Band bottom of a hexagonal array of dots and antidots with space group P6̄m2

A particle in the infinite continuum has H = −∇²/(4π²) + V. The cell is spanned by two unit vectors 120° apart and a perpendicular one of length 0.8. With centres in fractional coordinates, V = 1 in a ball of radius 0.2 centred at (0, 0, 0); V = −1 in a ball of radius 0.14 centred at (1/3, 2/3, 0); and V = 0 elsewhere. Bound its least energy E₀.

Bounds are rounded outwards (lower ones down, upper ones up), and each term in a sum's upper bound is rounded up. Percentage widths come from the printed numbers.

The balls fill f = (4π/3)×0.2³/(0.8×√3/2) ≈ 0.048368 and (4π/3)×0.14³/(0.8×√3/2) ≈ 0.01659 of the cell. So ⟨V⟩ ≈ 0.031778, its variance is σ² ≈ 0.06395, and −1 ≤ E₀ ≤ 0.0318. Wave vectors are listed in the reciprocal basis, so exp(2πi G·r) is periodic for integers G = (h, j, l), and |G|² = (4/3)[h² + hj + j² + 1.171875l²]. The ground state is periodic, and every wave but the constant has kinetic energy t = |G|² ≥ 4/3. Temple's bound is ⟨V⟩ − σ²/(4/3 − 1 − ⟨V⟩) ≥ −0.181. Capping all those t at 4/3 lowers H to 4/3 + V minus 4/3 times the projector on the constant. So E is a lower bound if 4/3 + V − E is positive, with harmonic mean at least 4/3. At E = −0.0332 that mean is 1/(0.048368/(4/3 + 1.0332) + 0.01659/(4/3 − 0.9668) + 0.935042/(4/3 + 0.0332)) ≈ 1.33343.

The Fourier coefficients are V(G) = Σ V f F S, where F = 3(sin x − x cos x)/x³ at x = 2π|G| × radius, and S is the mean of exp(−2πi G·r) over the centres. Let w sum |V(G)|² over a set of equivalent G, so that by Parseval the w total σ². Off the constant, H ≥ t − 1, so by the Schur complement any E below 1/3 with Σ w/(t − 1 − E) ≤ ⟨V⟩ − E is a lower bound. Try E = −0.0235, with F and w calculated from unrounded values:

G | count | t | x | F | S | w | w/(t − 0.9765) ≤
(1, 0, 0) | 6 | 4/3 | 1.45, 1.02 | 0.805, 0.901 | 1, −0.5 − 0.866i | 0.01392 | 0.03901
(0, 0, 1) | 2 | 1.5625 | 1.57, 1.10 | 0.774, 0.884 | 1, 1 | 0.001037 | 0.00177
(1, 0, 1) | 12 | 139/48 | 2.14, 1.50 | 0.611, 0.793 | 1, −0.5 − 0.866i | 0.01724 | 0.00899
(1, 1, 0) | 6 | 4 | 2.51, 1.76 | 0.495, 0.723 | 1, 1 | 0.000859 | 0.00029
(2, 0, 0) | 6 | 16/3 | 2.90, 2.03 | 0.375, 0.644 | 1, −0.5 + 0.866i | 0.003823 | 0.00088
(1, 1, 1) | 12 | 5.5625 | 2.96, 2.07 | 0.357, 0.631 | 1, 1 | 0.000552 | 0.00013
(0, 0, 2) | 2 | 6.25 | 3.14, 2.20 | 0.304, 0.593 | 1, 1 | 4.74×10⁻⁵ | 0.00001
(2, 0, 1) | 12 | 331/48 | 3.30, 2.31 | 0.259, 0.559 | 1, −0.5 + 0.866i | 0.004305 | 0.00073

The remaining 0.02217, or 35% of σ², has t ≥ 91/12 and adds at most 0.00336. The total, 0.05517, is under ⟨V⟩ − E ≥ 0.05527, so E₀ ≥ −0.0235, which beats −0.0332.

Now keep all waves below t = Λ, and write [g] for a function's matrix in them. Schur's bound subtracts ([V²] − [V]²)/(Λ − 1 − E) from [V]. Capping the kinetic energy at Λ replaces [V] by [1/(Λ + V − E)]⁻¹ − Λ + E, since a positive g is at least [1/g]⁻¹. Either way, E is a lower bound if t plus that matrix has no eigenvalue below E.

waves | Λ | Ritz (upper) | Schur | capped | width/(⟨V⟩ − E₀) | time
1 | 4/3 | 0.032 | −0.112 | −0.034 | 387% | 3 ms
21 | 4 | 0.0171 | 0.0073 | 0.0092 | 46% | 5 ms
47 | 6.90 | 0.0165 | 0.0121 | 0.0126 | 23% | 9 ms
149 | 14.1 | 0.01500 | 0.01391 | 0.01399 | 5.9% | 57 ms
393 | 26.9 | 0.01477 | 0.01438 | 0.01440 | 2.2% | 0.6 s
977 | 148/3 | 0.01472 | 0.01455 | 0.01455 | 1.0% | 7.9 s

So 0.01455 ≤ E₀ ≤ 0.01472. The table's percentages take ⟨V⟩ − E₀ as 0.017058. From 149 waves on, the width falls about as Λ^−1.4. The Ritz state has kinetic energy 0.015, and 2.7% and 2.8% of its weight in the two sets of balls, which fill 4.8% and 1.7%.

Second-order perturbation theory has Σw/t ≈ 0.01044 + 0.00066 + 0.00595 + 0.00021 + 0.00072 + 0.00010 + 0.00001 + 0.00062, plus at most 0.00293. Its energy, in [0.0101, 0.0131], is provably too low.

At other strengths:

V scaled by | ⟨V⟩ | capped, one wave | E₀ from 393 waves
−1 | −0.0318 | −0.1302 | [−0.05785, −0.05731]
0.25 | 0.0079 | 0.0050 | [0.00674, 0.00677]
1 | 0.0318 | −0.0332 | [0.01440, 0.01477]
4 | 0.1271 | −2.6991 | [−0.217, −0.199]